Low levels of a linear potential with an exponential centre, bounded by tangent power laws

In the continuum in three dimensions, H = −∇² + V(r) (ħ = 1, mass ½), with V(r) = r − 2e^(−r). A level (n,ℓ) has n radial nodes and angular momentum ℓ. Bound (0,0), (0,1), (0,2), (1,1), (0,3), (2,0), (1,2), (2,1) and (1,3), with errors relative to each level's kinetic energy.

Bounds are rounded outwards (lower ones down, upper ones up). Errors and gaps come from the printed numbers.

Here V′ = 1 + 2e^(−r) is positive, and V″ = −2e^(−r). If V is a convex function of h(r), each tangent c + a h lies below V and bounds every level from below, by min–max. Concavity gives upper bounds. Any contact radius t is valid. The tables round the best t, and give the tangent's a and c, the level in the potential a h, and the bound that results. Errors are measured from the middle of the node count's intervals, in the last table.

For h = −1/r, rV″ + 2V′ = 2 + (4 − 2r)e^(−r) is positive, so V is convex in h. Then a = t² + 2t²e^(−t) and c = 2t + (2t − 2)e^(−t). The Coulomb levels give E ≥ c − 0.25a²/N², with N = n + ℓ + 1. This is best where t³V′ = t³ + 2t³e^(−t) equals 2N².
level | N | t | a | c | level of a h | lower | error
(0,0) | 1 | 1.06 | 1.9022 | 2.162 | −0.905 | 1.25 | 53%
(0,1) | 2 | 1.82 | 4.386 | 3.906 | −1.202 | 2.70 | 28%
(0,2) | 3 | 2.5 | 7.276 | 5.246 | −1.471 | 3.77 | 20%
(1,1) | 3 | 2.5 | 7.276 | 5.246 | −1.471 | 3.77 | 53%
(0,3) | 4 | 3.1 | 10.476 | 6.389 | −1.715 | 4.67 | 16%
(2,0) | 3 | 2.5 | 7.276 | 5.246 | −1.471 | 3.77 | 81%
(1,2) | 4 | 3.1 | 10.476 | 6.389 | −1.715 | 4.67 | 43%
(2,1) | 4 | 3.1 | 10.476 | 6.389 | −1.715 | 4.67 | 65%
(1,3) | 5 | 3.6 | 13.668 | 7.342 | −1.868 | 5.47 | 36%

For h = r², rV″ − V′ = (−2 − 2r)e^(−r) − 1 is negative, so V is concave in h. Then a = 0.5/t + e^(−t)/t and c = 0.5t + (−2 − t)e^(−t). The oscillator gives E ≤ c + M√a, with M = 4n + 2ℓ + 3. This is best where t³V′ = t³ + 2t³e^(−t) equals 0.5M².
level | M | t | a | c | level of a h | upper | error
(0,0) | 3 | 1.45 | 0.5066 | −0.084 | 2.135 | 2.06 | 28%
(0,1) | 5 | 2.2 | 0.27764 | 0.635 | 2.635 | 3.27 | 16%
(0,2) | 7 | 2.8 | 0.2003 | 1.108 | 3.133 | 4.25 | 11%
(1,1) | 9 | 3.4 | 0.1569 | 1.520 | 3.565 | 5.09 | 23%
(0,3) | 9 | 3.4 | 0.1569 | 1.520 | 3.565 | 5.09 | 7.8%
(2,0) | 11 | 3.9 | 0.1334 | 1.831 | 4.018 | 5.85 | 28%
(1,2) | 11 | 3.9 | 0.1334 | 1.831 | 4.018 | 5.85 | 18%
(2,1) | 13 | 4.4 | 0.11643 | 2.121 | 4.436 | 6.56 | 23%
(1,3) | 13 | 4.4 | 0.11643 | 2.121 | 4.436 | 6.56 | 14%

For h = √r, rV″ + V′/2 = 0.5 + (1 − 2r)e^(−r) is positive, so V is convex in h. Then a = 2√t + 4√t e^(−t) and c = (−2 − 4t)e^(−t) − t. By scaling, E ≥ c + ε a^(4/5), where ε is a node-count bound for −∇² + √r.
level | ε | t | a | c | level of a h | lower | error
(0,0) | 1.8333 | 1.3 | 3.5233 | −3.2622 | 5.0210 | 1.758 | 1.9%
(0,1) | 2.3004 | 2 | 3.5940 | −3.3534 | 6.4013 | 3.047 | 1.3%
(0,2) | 2.6575 | 2.7 | 3.72806 | −3.5602 | 7.6148 | 4.054 | 1.7%
(1,1) | 2.8543 | 3 | 3.8090 | −3.6970 | 8.3205 | 4.623 | 4.0%
(0,3) | 2.9544 | 3.2 | 3.86938 | −3.8033 | 8.7213 | 4.918 | 1.8%
(2,0) | 3.0511 | 3.4 | 3.934 | −3.921 | 9.127 | 5.20 | 6.3%
(1,2) | 3.1203 | 3.6 | 4.0021 | −4.0481 | 9.4630 | 5.414 | 4.5%
(2,1) | 3.2858 | 3.9 | 4.1096 | −4.256 | 10.178 | 5.92 | 6.6%
(1,3) | 3.3575 | 4.1 | 4.1839 | −4.405 | 10.551 | 6.14 | 4.9%

For h = r, V″ = −2e^(−r) is negative, so V is concave in h. Then a = 1 + 2e^(−t) and c = (−2 − 2t)e^(−t). By scaling, E ≤ c + ε a^(2/3), where ε is a node-count bound for −∇² + r.
level | ε | t | a | c | level of a h | upper | error
(0,0) | 2.3382 | 1.36 | 1.5133 | −1.2114 | 3.0820 | 1.871 | 9.4%
(0,1) | 3.3613 | 2.1 | 1.244913 | −0.7592 | 3.8899 | 3.131 | 5.1%
(0,2) | 4.2482 | 2.7 | 1.1344 | −0.4973 | 4.6208 | 4.124 | 2.9%
(1,1) | 4.8845 | 3.2 | 1.0815 | −0.342 | 5.146 | 4.81 | 6.7%
(0,3) | 5.051 | 3.3 | 1.073766 | −0.3172 | 5.2964 | 4.980 | 1.7%
(2,0) | 5.5206 | 3.6 | 1.0546 | −0.251 | 5.720 | 5.47 | 7.7%
(1,2) | 5.6298 | 3.7 | 1.04945 | −0.2324 | 5.8139 | 5.582 | 4.0%
(2,1) | 6.2077 | 4.1 | 1.033 | −0.169 | 6.344 | 6.18 | 5.6%
(1,3) | 6.3322 | 4.2 | 1.0300 | −0.1560 | 6.4582 | 6.303 | 2.5%

A validated node count gives the true levels. They are shown with the gap between the best bounds above, the uncertified kinetic energy and mean radius, and the local power 1 + rV″/V′ there:
level | E between | envelope gap | ⟨T⟩ | ⟨r⟩ | power
(0,0) | 1.7765 and 1.7766 | 11% | 1.00 | 1.38 | 0.54
(0,1) | 3.0643 and 3.0644 | 6.5% | 1.30 | 2.08 | 0.58
(0,2) | 4.0796 and 4.0797 | 4.5% | 1.55 | 2.71 | 0.68
(1,1) | 4.6931 and 4.6932 | 11% | 1.74 | 3.15 | 0.75
(0,3) | 4.9504 and 4.9505 | 3.5% | 1.78 | 3.28 | 0.77
(2,0) | 5.321 and 5.322 | 14% | 1.92 | 3.60 | 0.81
(1,2) | 5.5030 and 5.5031 | 8.6% | 1.96 | 3.67 | 0.82
(2,1) | 6.060 and 6.061 | 12% | 2.14 | 4.06 | 0.86
(1,3) | 6.2477 and 6.2478 | 7.5% | 2.18 | 4.15 | 0.87

Of the eight steps between these levels in order of energy, the envelopes prove (0,0) < (0,1), (0,1) < (0,2), (0,2) < (1,1), (1,1) < (0,3), (0,3) < (2,0) and (1,2) < (2,1). Convexity in −1/r itself (Baumgartner–Grosse–Martin) puts (1,1) above (0,2), (2,0) above (1,1), (1,2) above (0,3) and (2,1) above (1,2), in fact by 0.61, 0.63, 0.55 and 0.56. Concavity in r² puts (1,1) below (0,3), (2,0) below (1,2) and (2,1) below (1,3), in fact by 0.26, 0.18 and 0.19.